Lower bounds from smaller clusters, for charges (+5, −1, −1, −2, −1) of masses (5, 3, 2, 1.5, 1) in a plane

Five point charges move in a continuous plane, with H = Σ pᵢ²/2mᵢ + Σᵢ<ⱼ qᵢqⱼ/rᵢⱼ and ħ = 1. Particles 1 to 5 have charges +5, −1, −1, −2, −1 and masses 5, 3, 2, 1.5, 1. E is the bottom of the spectrum, at zero total momentum. Labels such as 12 name groups of particles. Bound E by splitting H.

Bounds are rounded outwards (lower ones down, upper ones up), with each ν in the sums over pairs rounded down. Gaps, and percentages of them, come from the printed numbers.

If H is split into pieces, E is at least the sum of their ground energies. An attraction −g/r with kinetic energy νk²/2, where the momentum k is conjugate to the separation, has the ground energy −2g²/ν. An isolated pair has ν = 1/mᵢ + 1/mⱼ:
attracting pairs | g | ν | energy alone
12 | 5 | 8/15 | −93.75
13 | 5 | 0.7 | −500/7
14 | 10 | 13/15 | −230.8
15 | 5 | 1.2 | −125/3

Drop the repulsions (23, 24, 25, 34, 35, 45) and divide each particle's kinetic energy equally among its attractions. Rounded down, the pairs get ν₁₂ = 0.3833; ν₁₃ = 0.55; ν₁₄ = 0.7166; ν₁₅ = 1.05, so E ≥ −2[25/0.3833 + 25/0.55 + 100/0.7166 + 25/1.05] ≥ −548.1. Better, particle 1 gives 0.33 to 12 and 0.67 to 14. Then ν₁₂ = 0.3993; ν₁₃ = 0.5; ν₁₄ = 0.8006; ν₁₅ = 1, and E ≥ −2[25/0.3993 + 25/0.5 + 100/0.8006 + 25/1] ≥ −525.1.

At zero total momentum p₁ can be eliminated, and any combination Σcₙpₙ with cⱼ − cᵢ = 1 (and c₁ = 0) is conjugate to the separation of i and j. A semidefinite program picks
k₁₂ = p₂ + 0.198p₃ + 0.116p₄ + 0.228p₅, ν₁₂ = 0.5
k₁₃ = 0.116p₂ + p₃ + 0.07p₄ + 0.148p₅, ν₁₃ = 0.654
k₁₄ = 0.158p₂ + 0.165p₃ + p₄ + 0.177p₅, ν₁₄ = 0.855
k₁₅ = 0.045p₂ + 0.049p₃ + 0.025p₄ + p₅, ν₁₅ = 1.132
To three decimals, Σνk² is 0.532p₂² + 0.7p₃² + 0.866p₄² + 1.199p₅² + 0.399p₂·p₃ + 0.399p₂·p₄ + 0.4p₂·p₅ + 0.399p₃·p₄ + 0.4p₃·p₅ + 0.399p₄·p₅, and twice the kinetic energy is 0.533p₂² + 0.7p₃² + 0.867p₄² + 1.2p₅² + 0.4p₂·p₃ + 0.4p₂·p₄ + 0.4p₂·p₅ + 0.4p₃·p₄ + 0.4p₃·p₅ + 0.4p₄·p₅. Unrounded, the latter minus the former is positive semidefinite. So E ≥ −2[25/0.5 + 25/0.654 + 100/0.855 + 25/1.132] ≥ −454.6.

A triple can also keep part of a repulsion. Each takes a positive part of the kinetic form, which fixes its three ν (rounded here, with their shares of the isolated values; the rest of each is spent in triples that lack that pair). Its energy is at least inf (hφ)/φ for its Hamiltonian h and any φ > 0 (Barta). Here log φ is a polynomial of 255 terms in compactified distances, and Bernstein expansions verify the infimum. With optimized shares:
123: potential −1.45/r₁₂ − 1.4/r₁₃ + 1/r₂₃, with ν₁₂ = 0.1691 (32%), ν₁₃ = 0.1992 (28%), ν₂₃ = 0.1703 (20%). Its pair 12 alone would have −24.87, and the triple is above −30.23.
124: potential −3/r₁₂ − 5/r₁₄ + 2/r₂₄, with ν₁₂ = 0.2932 (55%), ν₁₄ = 0.4289 (49%), ν₂₄ = 0.4344 (43%). Its pair 14 alone would have −116.6, and the triple is above −135.43.
125: potential −0.55/r₁₂ − 1.4/r₁₅ + 1/r₂₅, with ν₁₂ = 0.06492 (12%), ν₁₅ = 0.36785 (31%), ν₂₅ = 0.30248 (23%). Its pair 15 alone would have −10.66, and the triple is above −11.09.
134: potential −2.9/r₁₃ − 3.6/r₁₄ + 2/r₃₄, with ν₁₃ = 0.3679 (53%), ν₁₄ = 0.3132 (36%), ν₃₄ = 0.4362 (37%). Its pair 14 alone would have −82.76, and the triple is above −93.20.
135: potential −0.7/r₁₃ − 1.15/r₁₅ + 1/r₃₅, with ν₁₃ = 0.1190 (17%), ν₁₅ = 0.3116 (26%), ν₃₅ = 0.2633 (18%). Its pair 15 alone would have −8.49, and the triple is above −9.10.
145: potential −1.4/r₁₄ − 2.45/r₁₅ + 2/r₄₅, with ν₁₄ = 0.1239 (14%), ν₁₅ = 0.4814 (40%), ν₄₅ = 0.4677 (28%). Its pair 14 alone would have −31.64, and the triple is above −33.66.
So E ≥ −30.23 − 135.43 − 11.09 − 93.20 − 9.10 − 33.66 ≥ −312.8.

From above, 300 correlated Gaussians give E ≤ −306.2, in ball arithmetic. Relative to that energy:
pieces | E ≥ | gap | seconds
pairs, equal shares | −548.1 | 79% | –
pairs, tuned shares | −525.1 | 71% | –
pairs, mixed momenta | −454.6 | 48% | 0.04
triples | −312.8 | 2.2% | 220
Thus −312.8 ≤ E ≤ −306.2, from the row for triples. Triples close 96% of the gap that pairs leave.

The rest is uncertified. The triples' own trial energies add up to −310.5, so up to about 35% of their gap comes from bounding them, and the rest from the splitting. With the repulsions dropped, the best triples would give about −452. In the Gaussian state the repulsion is 13.4 (23), 40.4 (24), 5.60 (25), 29.8 (34), 5.02 (35) and 11.7 (45), or 71% of the pairs' gap of 148.4. Each triple's mean in that state exceeds its bound. The last column is the loss, relative to |E|, of the best splitting without that triple and its copies.
triple | mean | excess, over all copies | loss without it
123 | −29.16 | 1.07 | 4.6%
124 | −133.59 | 1.84 | 15%
125 | −10.50 | 0.59 | 2.2%
134 | −91.66 | 1.54 | 11%
135 | −8.47 | 0.63 | 1.9%
145 | −32.82 | 0.84 | 5.8%

The relaxations' optimal ⟨1/r⟩, beside the Gaussian state's:
pairs | coupling | pairs' optimum | triples' optimum | Gaussians
12 | −5 | 40.0 | 30 | 30.5
13 | −5 | 30.6 | 20 | 19.7
14 | −10 | 46.8 | 43 | 43.5
15 | −5 | 17.7 | 7.6 | 6.48
23 | +1 | dropped | 12 | 13.4
24 | +2 | dropped | 19 | 20.2
25 | +1 | dropped | 5.6 | 5.60
34 | +2 | dropped | 14 | 14.9
35 | +1 | dropped | 4.8 | 5.02
45 | +2 | dropped | 6.1 | 5.85